Gap at charge neutrality of a Dirac cone in a hexagonal superlattice with plane group p6

In the infinite plane, H = σ·p + U + mσz with p = −i∇ and

U = 0.1 C₁
m = 0.3 + 0.05 C₂
C₁ = cos x + cos y + cos(x − y)
C₂ = cos(3x − 2y) + cos(2x + y) + cos(x − 3y)

The coordinates are the phases of the reciprocal basis vectors b₁ and b₂, the second anticlockwise of the first, and energies are in units of ħ|b₁| times the cone's velocity. Reciprocal vectors G = (h, j) have integer entries, and |G|² = h² + hj + j². Number the bands in order as …, −1, 1, …, continuing from the bare cones. Bound Δ = min E₁(k) − max E₋₁(k).

Bounds, including those on ‖W‖ and |k| below, are rounded outwards (lower ones down, upper ones up). Percentages and bounds on Δ come from the printed numbers.

Subdivision and term-by-term estimates bound the two entries of W = U + mσz: 0.07 ≤ 0.3 + 0.1 C₁ + 0.05 C₂ ≤ 0.75 and −0.52 ≤ −0.3 + 0.1 C₁ − 0.05 C₂ ≤ −0.04. So ‖W‖ ≤ 0.75.

H has no lowest level, so a truncated matrix A gives no bound by itself. In the window |E| < 0.69, and for |k| ≤ 0.578, an omitted wave keeps a margin d = |G| − 0.578 − 0.75 − 0.69. If every d is positive, the omitted block of H − E has an inverse between ±1/d, even while W is being switched on. So by the Schur complement, with N states kept, bands −1 and 1 lie between levels N/2 and N/2 + 1 of A − R and the same levels of A + R, where R = Σ W|p⟩⟨p|W/d over the omitted states. A bound counts only if it falls inside the window. Where a coarse search puts the edges:

states | least d | E₋₁ at Γ, in A | certified | E₁ at Γ, in A | certified
14 | (√3 − 0.578) − 1.44 ≈ −0.29 | −0.2898 | no bound | 0.2923 | no bound
38 | (√7 − 0.578) − 1.44 ≈ 0.63 | −0.2897 | [−0.296, −0.283] | 0.2922 | [0.286, 0.299]
86 | (√13 − 0.578) − 1.44 ≈ 1.59 | −0.28943 | [−0.28945, −0.28942] | 0.29182 | [0.29181, 0.29183]

In A, E₋₁ is too low with 14 or 38 states, and E₁ is too high with 14 or 38 states. The lattice's symmetries, with the spin turned to match, leave 1/6 of the zone, a triangle with corners Γ = (0, 0), K′ = (2/3, −1/3) and K = (1/3, 1/3).

k | bare cones | E₋₁ | E₁
Γ | 0, 0 | [−0.290, −0.289] | [0.291, 0.292]
(1/2, 0) | −0.50, 0.50 | [−0.539, −0.537] | [0.549, 0.551]
K′ | −0.58, 0.58 | [−0.579, −0.577] | [0.595, 0.597]

A is affine in k. On a triangle, the top Ritz value of A + R in the centre's states up to band −1 is convex, and so greatest at a corner. Six triangles give E₋₁ ≤ −0.282:

corners | top Ritz value there
Γ, (1/12, −1/24), (1/12, 1/12) | −0.282, −0.294, −0.310
(1/12, −1/24), (1/6, −1/12), (1/12, 1/12) | −0.294, −0.315, −0.310
(1/12, 1/12), (1/6, −1/12), (1/6, 1/6) | −0.318, −0.298, −0.387
(1/6, −1/12), (1/3, −1/6), (1/6, 1/6) | −0.310, −0.384, −0.365
(1/6, 1/6), (1/3, −1/6), K | −0.395, −0.335, −0.547
(1/3, −1/6), K′, K | −0.377, −0.539, −0.497

For E₁, add to A − R a large multiple of the projector on the centre's states up to band −1. By its rank, the least eigenvalue is still at most the level that bounds E₁. That is concave, and so least at a corner. Six triangles give E₁ ≥ 0.285:

corners | least eigenvalue there
Γ, (1/12, −1/24), (1/12, 1/12) | 0.285, 0.296, 0.313
(1/12, −1/24), (1/6, −1/12), (1/12, 1/12) | 0.296, 0.318, 0.312
(1/12, 1/12), (1/6, −1/12), (1/6, 1/6) | 0.321, 0.301, 0.389
(1/6, −1/12), (1/3, −1/6), (1/6, 1/6) | 0.313, 0.387, 0.368
(1/6, 1/6), (1/3, −1/6), K | 0.398, 0.337, 0.562
(1/3, −1/6), K′, K | 0.379, 0.553, 0.508

Conversely, E₋₁ ≥ −0.289442 at Γ and E₁ ≤ 0.291826 there too, so Δ ≤ 0.581268. The slack is the distance to that, as a share of its size. Now bisect the worst cell repeatedly, each half keeping its parent's bound if that is better.

triangles | max E₋₁ ≤ | min E₁ ≥ | Δ ≥ | slack | time
6 + 6 | −0.282 | 0.285 | 0.567 | 2.5% | 0.2 s
24 + 24 | −0.289427 | 0.291814 | 0.581241 | 0.0046% | 0.8 s

So 0.581241 ≤ Δ ≤ 0.581268. Discarding the cells whose bounds rule them out puts the maximum within 0.0091 of Γ and the minimum within 0.0091 of Γ, up to symmetry.